Closed-form bounds for a C₁₄H₁₂ non-Kekulé diradical with two hexagons in the Hubbard model

The molecule is C₁₄H₁₂, with the SMILES [CH2]C(=C)c1ccc2cc([CH2])ccc2c1. Its 14 carbons, numbered in that order, have one π orbital each, and the 15 bonds are 1–2–3, 4–5–…–10, 11–12–13–14, 2–4, 4–14, 7–13 and 9–11. The Hamiltonian is H = −t Σ hᵢⱼ + U Σ nᵢ↑nᵢ↓, where hᵢⱼ = Σσ (c†ᵢσ cⱼσ + h.c.) hops along a bond. Here t = 1 and U = 2.4, so energies are in units of t.

We bracket E₀, the lowest energy of this finite lattice model with 14 π electrons, from the bond graph and its spectrum. Working figures are rounded, while bounds come from interval arithmetic.

Bounds are rounded outwards (lower ones down, upper ones up), and working figures to the nearest. Gaps and percentages come from the printed bounds.

The graph is bipartite, with the eight atoms 1, 3, 4, 6, 8, 10, 11 and 13 on one sublattice and six on the other, so by Lieb's theorem the ground state has spin 1. Its adjacency matrix A has two zero eigenvalues, and the others are ±x, where y = x² solves y⁶ − 15y⁵ + 84y⁴ − 222y³ + 288y² − 170y + 35 = 0. So x = 2.3793, 1.9817, 1.5294, 1.3277, 0.9340 and 0.6616. Dropping the repulsion gives E₀ ≥ −2Σx ≥ −17.628.

At half filling the repulsion equals 1.2Σ(nᵢ − 1)². Give each atom all of its repulsion and half of each hop. Its d neighbours act as one orbital with hopping √d/2, so that star's lowest energy is 0.6 − √(0.36 + d). With three of degree 1, six of degree 2 and five of degree 3, E₀ ≥ −3×0.5662 − 6×0.9363 − 5×1.2331 = −13.4819.

Langer and Mattis's bound splits H − 8.4 by spin, into two copies of Tσ + 0.6Σsᵢ(nᵢσ − ½), where Tσ is one spin's hopping and sᵢ = 2nᵢ,−σ − 1 = ±1 is conserved. With s the diagonal matrix of those signs, each is at least −½tr√(A² + 0.36 − 0.6(As + sA)). Changing sign on one sublattice reverses only the last term, so by concavity it can be dropped:
E₀ ≥ 8.4 − tr√(A² + 0.36) ≈ 8.4 − 2(2.4538 + 2.0705 + 1.6429 + 1.4570 + 1.1101 + 0.8931) − 2×0.6 = −12.0548, and the certified bound is E₀ ≥ −12.055.

Counting closed walks avoids the eigenvalues. From tr A² = 30, Jensen's inequality gives E₀ ≥ 8.4 − 14√(15/7 + 0.36) ≥ −13.749. The graph has 15 bonds, 21 two-bond paths, 26 three-bond paths, five three-armed stars and two 6-cycles, so tr A⁴ = 2×15 + 4×21 = 114 and tr A⁶ = 2×15 + 12×21 + 6×26 + 12×5 + 12×2 = 522. The Gauss rule with these moments of y = x² has nodes at the roots of 29y² − 162y + 111, 0.7997 and 4.7866, with weights 9.2833 and 4.7167. It can only overestimate √(y + 0.36), whose fourth derivative is negative, so E₀ ≥ −12.298, which recovers 86% of the 1.694 that Jensen lost.

For upper bounds, let the two spins fill the negative levels of −A with opposite staggered potentials ±Δ. At Δ = 0.6, with ω = √(x² + Δ²), each eigenvalue ±x contributes −x²/ω to the hopping energy and Δ/ω to the total staggered moment.

x | eigenvalues | ω | x²/ω | Δ/ω
2.3793 | 2 | 2.454 | 2.307 | 0.244
1.9817 | 2 | 2.071 | 1.896 | 0.290
1.5294 | 2 | 1.643 | 1.424 | 0.365
1.3277 | 2 | 1.457 | 1.210 | 0.412
0.9340 | 2 | 1.110 | 0.786 | 0.541
0.6616 | 2 | 0.893 | 0.490 | 0.672
0.0000 | 2 | 0.600 | 0.000 | 1.000

The hopping energy is −16.226, and the moment per atom is m = 0.5034. Each atom's double occupancy is (1 − mᵢ²)/4, and uneven moments only lower the total, so this spin-density wave's repulsion is at most 8.4(1 − m²) ≈ 6.271, and E₀ ≤ −9.954. A self-consistent unrestricted determinant reaches −10.127, with |n↑ − n↓| = 0.77 (10), 0.75 (1, 3), 0.50 (8), 0.43 (14), 0.42 (11), 0.41 (12), 0.40 (6), 0.38 (2, 5), 0.32 (4, 9), 0.29 (13) and 0.28 (7) on the atoms in brackets.

A product of singlets puts the six-electron ground state on the hexagon {4, 5, 6, 7, 13, 14} (at most −4.9928) and the two-electron one on 2–3, 9–10 and 11–12 (1.2 − √5.44 = −1.1324 each), and leaves one electron on each of atoms 1 and 8. The other six bonds average to zero, so E₀ ≤ −8.389.

With the unrestricted determinant, −12.055 ≤ E₀ ≤ −10.127, a gap of 19% of that state's binding energy from separate atoms. The ground state is also a trial state at any other U′, with energy E₀ + (U′ − 2.4)D, where D = Σ⟨nᵢ↑nᵢ↓⟩. Langer and Mattis's bound is −17.628 at U′ = 0 and −6.946 at U′ = 7, so (−6.946 + 10.127)/4.6 ≤ D ≤ (−10.127 + 17.628)/2.4. The mean double occupancy D/14 therefore lies between 0.049 and 0.224.